The order of 2 forms of BFH⁻, by two-sided energy bounds

A. HBF⁻ lies in the yz plane, with z pointing from B to F and H on the +y side. It has B–H = 1.32 Å, B–F = 1.39 Å and ∠HBF = 102°. Its state is the lowest ¹A′ in Cs, from 3a′² 4a′² 5a′² 1a″² 6a′² 7a′².
B. HBF⁻ lies in the yz plane, with z pointing from B to F and H on the +y side. It has B–H = 1.24 Å, B–F = 1.41 Å and ∠HBF = 121°. Its state is the lowest ³A″ in Cs, from 3a′² 4a′² 5a′² 1a″² 6a′² 7a′¹ 2a″¹.

At each geometry Ĥ is the Coulomb Hamiltonian of 12 electrons (4 more are frozen) in 9 orbitals: the highest occupied orbitals of restricted Hartree–Fock in aug-cc-pVDZ, and the virtual combinations that complete the STO-3G space by largest overlap. Its rounded integrals define a finite-basis problem, not the continuum one. Bound the energy differences, in mEh, from k Lanczos steps on each Hartree–Fock (HF) determinant. Bounds are rounded outwards. Widths are taken from the printed bounds; other table entries, intermediate steps and diagnostics use unrounded values.

As exceptions, Ritz differences, bounds on differences and percentages based on them come from bounds that are already rounded.

Count each spectrum from its own HF energy (−124.660 Eh for A), so that the first Lanczos element is a₁ = 0. Later diagonal elements are a_k, and off-diagonal ones b_k. β is the second level rounded down, proved by an untimed Cholesky factorization of the whole matrix with its lowest state lifted. Percentages are the largest uncertified weights of excitations.
form | HF energy | states | second level | β | largest part of b₁² | b₁ | a₂ | b₂
A | 0 | 1316 | 89% 7a′² → 2a″² | 390 | 7.7% 4a′ 1a″ → 2a″ 9a′ | 273.87 | 2060.09 | 1013.55
B | −0.35307 | 1722 | 90% 6a′ → 7a′ | 289 | 16% 6a′² → 9a′² | 239.20 | 2063.46 | 842.91

The lowest Ritz value U is an upper bound, and Temple's U − σ²/(β − U) a lower one. Lehmann's, the best from the same moments, is the lowest level after adding the diagonal element that makes β an eigenvalue. Take k = 2. For A, U = 2060.09/2 − √(2060.09²/4 + 273.87²) ≈ −35.79, with the residual σ = 1013.55×35.79/√(273.87² + 35.79²) = 131.34, so Temple gives −35.79 − 131.34²/425.79 ≈ −77. Lehmann's extra element is 390 + 1013.55²/(2060.09 − 390 + 273.87²/390) = 941.6, which gives −67.6. For B, U = 2063.46/2 − √(2063.46²/4 + 239.20²) ≈ −27.37, with the residual σ = 842.91×27.37/√(239.20² + 27.37²) = 95.82, so Temple gives −27.37 − 95.82²/316.37 ≈ −56.4. Lehmann's extra element is 289 + 842.91²/(2063.46 − 289 + 239.20²/289) = 649.2, which gives −52.0.

To enclose the difference between B and A (uncertified, 13.14), start from that of the HF energies, add a bound on the first one's correlation energy, and subtract the opposite bound on the second's. The correlation energies shown use Lehmann's bound:
k | ms | correlation, A | correlation, B | Ritz difference (no bound) | Temple | Lehmann | width/difference
1 | 5 | [−192.4, 0] | [−198.0, 0] | −0.4 | [−198.4, 192.1] | [−198.4, 192.1] | 30
2 | 10 | [−67.6, −35.7] | [−52.0, −27.3] | 8.0 | [−21.1, 48.7] | [−16.7, 40.0] | 4.3
3 | 15 | [−51.2, −41.8] | [−35.6, −30.6] | 10.85 | [4.3, 25.7] | [5.8, 20.3] | 1.1
4 | 20 | [−47.3, −43.5] | [−32.9, −31.2] | 11.95 | [9.2, 19.3] | [10.2, 15.8] | 0.43
6 | 30 | [−45.63, −44.72] | [−31.89, −31.59] | 12.78 | [12.17, 15.42] | [12.47, 13.69] | 0.093
8 | 40 | [−45.28, −45.05] | [−31.735, −31.661] | 13.04 | [12.837, 13.756] | [12.961, 13.266] | 0.023
10 | 50 | [−45.202, −45.148] | [−31.702, −31.682] | 13.11 | [13.055, 13.281] | [13.092, 13.167] | 0.0057
12 | 61 | [−45.185, −45.171] | [−31.695, −31.688] | 13.13 | [13.110, 13.175] | [13.122, 13.144] | 0.0017

Against the uncertified −45.18 and −31.69, the printed upper bounds at k = 4 are off by 1.68 and 0.49, which cancel to 1.19 in their difference. In the enclosure they add, along with Lehmann's 2.12 and 1.21, to 5.5 before its own rounding. The first row to prove that B lies above A is k = 3. Hartree–Fock has them the other way round, by 0.4.

form | largest weights (uncertified) | correlation, k = 12 | above A | kJ/mol | CCSD(T), kJ/mol
A | 97% RHF | [−45.185, −45.171] | 0 | 0 | 0
B | 98% ROHF | [−31.695, −31.688] | [13.122, 13.144] | [34.45, 34.51] | 61

No other symmetry of the same spin in this space falls below these bounds. The last column, uncertified, correlates the valence electrons in all of aug-cc-pVDZ. It puts B 77% above the middle of its interval, an effect of the small space that the bounds do not cover.